The head of the 3 ← 0 band of ⁷Li⁷⁴Ge

For the ⁴Σ⁻ state of ⁷Li⁷⁴Ge, with electron spin ignored, let ρ = r/(2.404 Å) > 0 be the scaled bond length and z = 1 − 1/ρ. At rotational quantum number J, in cm⁻¹,

H_J = 0.4552(−d²/dρ² + J(J + 1)/ρ²) + V, V = 96300z² − 55000z³ − 93000z⁴ − 44000z⁵ + 900000z⁶.

The constant B = 0.4552 belongs to the reduced mass 6.4078 u. V was fitted to CCSD(T)/def2-TZVPP energies from 2.02 to 3.10 Å (rms error 2 cm⁻¹ about its unrounded minimum) and made to keep a single well outside that range; the rounded numbers define H_J.

Its eigenvalues are E(v, J), v = 0, 1, …. The R branch has lines R(J) = E(3, J + 1) − E(0, J). Find a J at which they stop rising and turn back, and prove it. All claims are about this model, not about experiment.

Bounds, including derived ones, are rounded outwards (lower ones down, upper ones up). Widths come from the rounded bounds, not all of which are printed.

An uncertified grid solution has rotational constants B₀ = 0.45286 and B₃ = 0.43876. With m = J + 1 the lines are then near 1220.19 + 0.89162m − 0.0141m², highest at J ≈ 30.6. The centrifugal term −4Dm³, with D = 0.4552²/96300 = 2.15×10⁻⁶, moves this to 29.8, and the grid's own lines peak at J = 30. A proof needs opposite signs for

R(30) − R(29) = E(3, 31) − E(3, 30) − E(0, 30) + E(0, 29),
R(31) − R(30) = E(3, 32) − E(3, 31) − E(0, 31) + E(0, 30).

Upper bounds alone decide neither. Sharp lower bounds up to v = 3 need a rough one on v = 4. Sturm's theorem gives V ≥ 77700(z − 0.0013)² − 1 on z < 1. This Kratzer potential has the exact levels 77700·0.9987²·(1 − g/n²) − 1, with g = 77700/0.4552 = 170694.200 and n = v + ½ + √(g + (J + ½)²). Hence E(4, 29) ≥ 2040.5 (n = 418.703392), E(4, 30) ≥ 2066.6 (n = 418.775814), E(4, 31) ≥ 2093.6 (n = 418.850637) and E(4, 32) ≥ 2121.4 (n = 418.927859).

At J = 31, the 4 functions ρ^(452.8 + k) exp(−445ρ), k = 0, 1, 2, 3, have Ritz values θ = 655.7234, 1063.8123, 1465.9690, 1862.3467, rounded up. The residuals (H − θᵢ)φᵢ of the Ritz vectors have the Gram matrix

G ≈ [4.08701, −20.3323, 0.580396, −0.627950; −20.3323, 103.980, −29.9642, 17.6191; 0.580396, −29.9642, 266.548, −82.6482; −0.627950, 17.6191, −82.6482, 507.113].

The distances to 2093.6 are d = 1437.88, 1029.79, 627.631, 231.253. Lehmann's lower bounds are the eigenvalues of the matrix form of Temple's formula,

θᵢδᵢⱼ − Gᵢⱼ/√(dᵢdⱼ) ≈ [655.7205, 0.0167, −0.0006, 0.0011; 0.0167, 1063.7113, 0.0373, −0.0361; −0.0006, 0.0373, 1465.5442, 0.2169; 0.0011, −0.0361, 0.2169, 1860.1537],

namely E(0, 31) ≥ 655.7205, E(1, 31) ≥ 1063.7112, E(2, 31) ≥ 1465.5441 and E(3, 31) ≥ 1860.1538.

The table's first two rows take their upper bounds from ρ^452.8 to ρ^455.8, times exp(−445ρ), and each later row adds one power at either end. Widths of enclosures are relative to 2B = 0.9104, the spacing of lines near the band's origin. Bounds that are not printed are kept to 7 decimals. Lehmann's times leave out optimizing the Kratzer potential and the exponents.

lower bounds | width of E(0, 31) | width of E(3, 31) | R(30) − R(29) | R(31) − R(30) | time
Kratzer | 2550% | 14300% | [−154, 154] | [−154, 154] | 200 ms
Lehmann, 4 functions | 0.32% | 241% | [−2.3, 2.3] | [−2.3, 2.3] | 20 ms
Lehmann, 6 functions | 0.00053% | 228% | [−2.1, 2.1] | [−2.1, 2.1] | 30 ms
Lehmann, 8 functions | 1.1×10⁻⁵% | 0.16% | [0.0062, 0.0093] | [−0.0235, −0.0205] | 30 ms
Lehmann, 10 functions | 1.1×10⁻⁵% | 0.027% | [0.00749, 0.00797] | [−0.02232, −0.02180] | 40 ms
Lehmann, 12 functions | 1.1×10⁻⁵% | 4.4×10⁻⁵% | [0.0077386, 0.0077396] | [−0.0220499, −0.0220489] | 40 ms

Both signs are first decided with 8 functions. The last row gives

J | E(0, J) | E(3, J + 1) | R(J)
29 | [600.9596874, 600.9596875] | [1834.9775572, 1834.9775576] | [1234.0178697, 1234.0178702]
30 | [627.8993884, 627.8993885] | [1861.9249973, 1861.9249977] | [1234.0256088, 1234.0256093]
31 | [655.7208709, 655.7208710] | [1889.7244304, 1889.7244308] | [1234.0035594, 1234.0035599]

So the R branch of ⁷Li⁷⁴Ge turns back at J = 30, about 13.8 cm⁻¹ above the band's origin. The rigid estimate 30.6 is 1 line too late, and the corrected one, 29.8, names the right line.

Gaps and ratios use the printed bounds unless stated. Intermediate decimals and uncertified values are each rounded from full precision.